Periodic minorants for the fluxonium potential 4φ² + 16 cos φ + 1.6 cos 2φ

A Josephson junction shunted by an inductor, at half a flux quantum, has H = 4n² + V in units of its charging energy, with V = 4φ² + 16 cos φ + 1.6 cos 2φ. Here n = −i d/dφ, and φ runs over the whole line. Bound the two lowest levels, E₀ and E₁.

Bounds, including those on π² and E₁ − E₀, are rounded outwards (lower ones down, upper ones up). Gaps come from the printed numbers.

Replacing the cosines by −17.6 leaves an oscillator of frequency 8, so E₀ ≥ −13.60 and E₁ ≥ −5.60. To do better, take a whole number M, put z = cos(φ/M), and keep the first J of the positive terms in φ² = M²[2(1 − z) + (1/3)(1 − z)² + (4/45)(1 − z)³ + …], for |φ| ≤ πM. Neumann cuts at ±πM only lower the levels, so in each parity the lesser of the inner level and the least V outside is a lower bound. With M = 2, V > 139.2 outside, as π² > 9.8, and J = 1 gives V ≥ 12.8z⁴ + 19.2z² − 32z + 17.6 inside. The inner problem's lowest even and odd states ψ have the sign of a factor G, so μₜ = ∫zᵗGψ dφ are moments of a positive measure (Handy and Bessis). Write (H − E)Gh(z) = GR, with primes for d/dz. Then ∫GRψ dφ = 0 is their recursion.
For E₀, with G = 1 and μ₀ = 1:
  R = (z² − 1)h″ + zh′ + (12.8z⁴ + 19.2z² − 32z + 17.6 − E)h
  12.8μₜ₊₄ + 19.2μₜ₊₂ − 32μₜ₊₁ + [0.2(5t² + 88) − E]μₜ − t(t − 1)μₜ₋₂ = 0
  μ₄ = (−88 + 5E + 160μ₁ − 96μ₂)/64
  μ₅ = (−93μ₁ + 5Eμ₁ + 160μ₂ − 96μ₃)/64
  μ₆ = (284 − 15E − 480μ₁ + 72μ₂ + 10Eμ₂ + 320μ₃)/128
At E = 11.46,
  h = z⁶ − z⁵ − 0.8z⁴ − 0.4z³ + 0.65z² + 0.586z + 0.216
  h′ = 6z⁵ − 5z⁴ − 3.2z³ − 1.2z² + 1.3z + 0.586
  h″ = 30z⁴ − 20z³ − 9.6z² − 2.4z + 1.3
  R = 12.8z¹⁰ − 12.8z⁹ + 8.96z⁸ − 56.32z⁷ + 67.1z⁶ − 5.7192z⁵ − 19.6672z⁴ + 4.3952z³ + 1.5862z² − 0.32796z + 0.02624
R is positive for −1 < z < 1, with minimum 0.0048 at z ≈ 0.957. As h > 0 too, the local energy E + R/h exceeds E, and E₀ > 11.46 (Barta).
For E₁, with G = sin(φ/4) and μ₀ = 1:
  R = (z² − 1)h″ + (2z + 1)h′ + (12.8z⁴ + 19.2z² − 32z + 17.85 − E)h
  12.8μₜ₊₄ + 19.2μₜ₊₂ − 32μₜ₊₁ + [0.05(20t² + 20t + 357) − E]μₜ + tμₜ₋₁ − t(t − 1)μₜ₋₂ = 0
  μ₄ = (−357 + 20E + 640μ₁ − 384μ₂)/256
  μ₅ = (−20 − 397μ₁ + 20Eμ₁ + 640μ₂ − 384μ₃)/256
  μ₆ = (1151 − 60E − 2000μ₁ + 198μ₂ + 40Eμ₂ + 1280μ₃)/512
At E = 12.16,
  h = z⁸ + 1.3z⁷ − 1.1z⁶ − 4z⁵ − 3.5z⁴ + z³ + 4.72z² + 3.72z + 1.008
  h′ = 8z⁷ + 9.1z⁶ − 6.6z⁵ − 20z⁴ − 14z³ + 3z² + 9.44z + 3.72
  h″ = 56z⁶ + 54.6z⁵ − 33z⁴ − 80z³ − 42z² + 6z + 9.44
  R = 12.8z¹² + 16.64z¹¹ + 5.12z¹⁰ − 58.24z⁹ − 29.83z⁸ + 59.397z⁷ + 21.857z⁶ − 25.144z⁵ − 5.3886z⁴ + 4.074z³ + 0.4904z² − 0.2092z + 0.01552
R is positive for −1 < z < 1, with minimum 0.0027 at z ≈ 0.109. Also h > 0, so E₁ > 12.16.

The table has the best bounds found for other M and J too, each with an exactly checked h. Diagonalization guides the choice of M, E and the highest moment, and the times leave out the lower orders run first. The gap is from E₀'s lower bound to its best upper bound, which is given below, relative to E₁ − E₀ ≈ 0.904.

M | J | highest moment in either parity | E₀ ≥ | E₁ ≥ | gap | seconds
2 | 1 | 16 | 11.5 | 12.16 | 1.3 | 0.2
2 | 2 | 16 | 12.54 | 13.38 | 0.19 | 0.3
3 | 1 | 20 | 12.25 | 13.00 | 0.51 | 0.5
3 | 3 | 24 | 12.7056 | 13.6076 | 0.0041 | 0.6
4 | 4 | 32 | 12.709238 | 13.612848 | 6.4×10⁻⁵ | 2
5 | 8 | 40 | 12.709295493 | 13.61293073 | 4.8×10⁻⁸ | 4

For M = 3 and J = 3 the potential is 51.2z⁶ − 76.8z⁴ + 60.8z³ + 50.4z² − 153.6z + 85.6. Moments up to z⁸, z¹², z¹⁶, z²⁰ and z²⁴ give E₀ ≥ 8.3, 12.22, 12.671, 12.7050 and 12.7056.

From above, a Gaussian of variance v, and φ times it, have the energies
  1/v + 4v + 16 exp(−0.5v) + 1.6 exp(−2v)
  3/v + 12v + 16(1 − v) exp(−0.5v) + 1.6(1 − 4v) exp(−2v)

oscillator states of each parity | v | E₀ ≤ | E₁ ≤
1 | 1 | 14.93 | 14.36
4 | 0.5 | 12.7118 | 13.613009
12 | 0.5 | 12.709295536 | 13.61293086
45 | 0.2 | 12.709295536 | 13.61293086

So the best bounds put the transition energy E₁ − E₀ in [0.903635194, 0.903635367].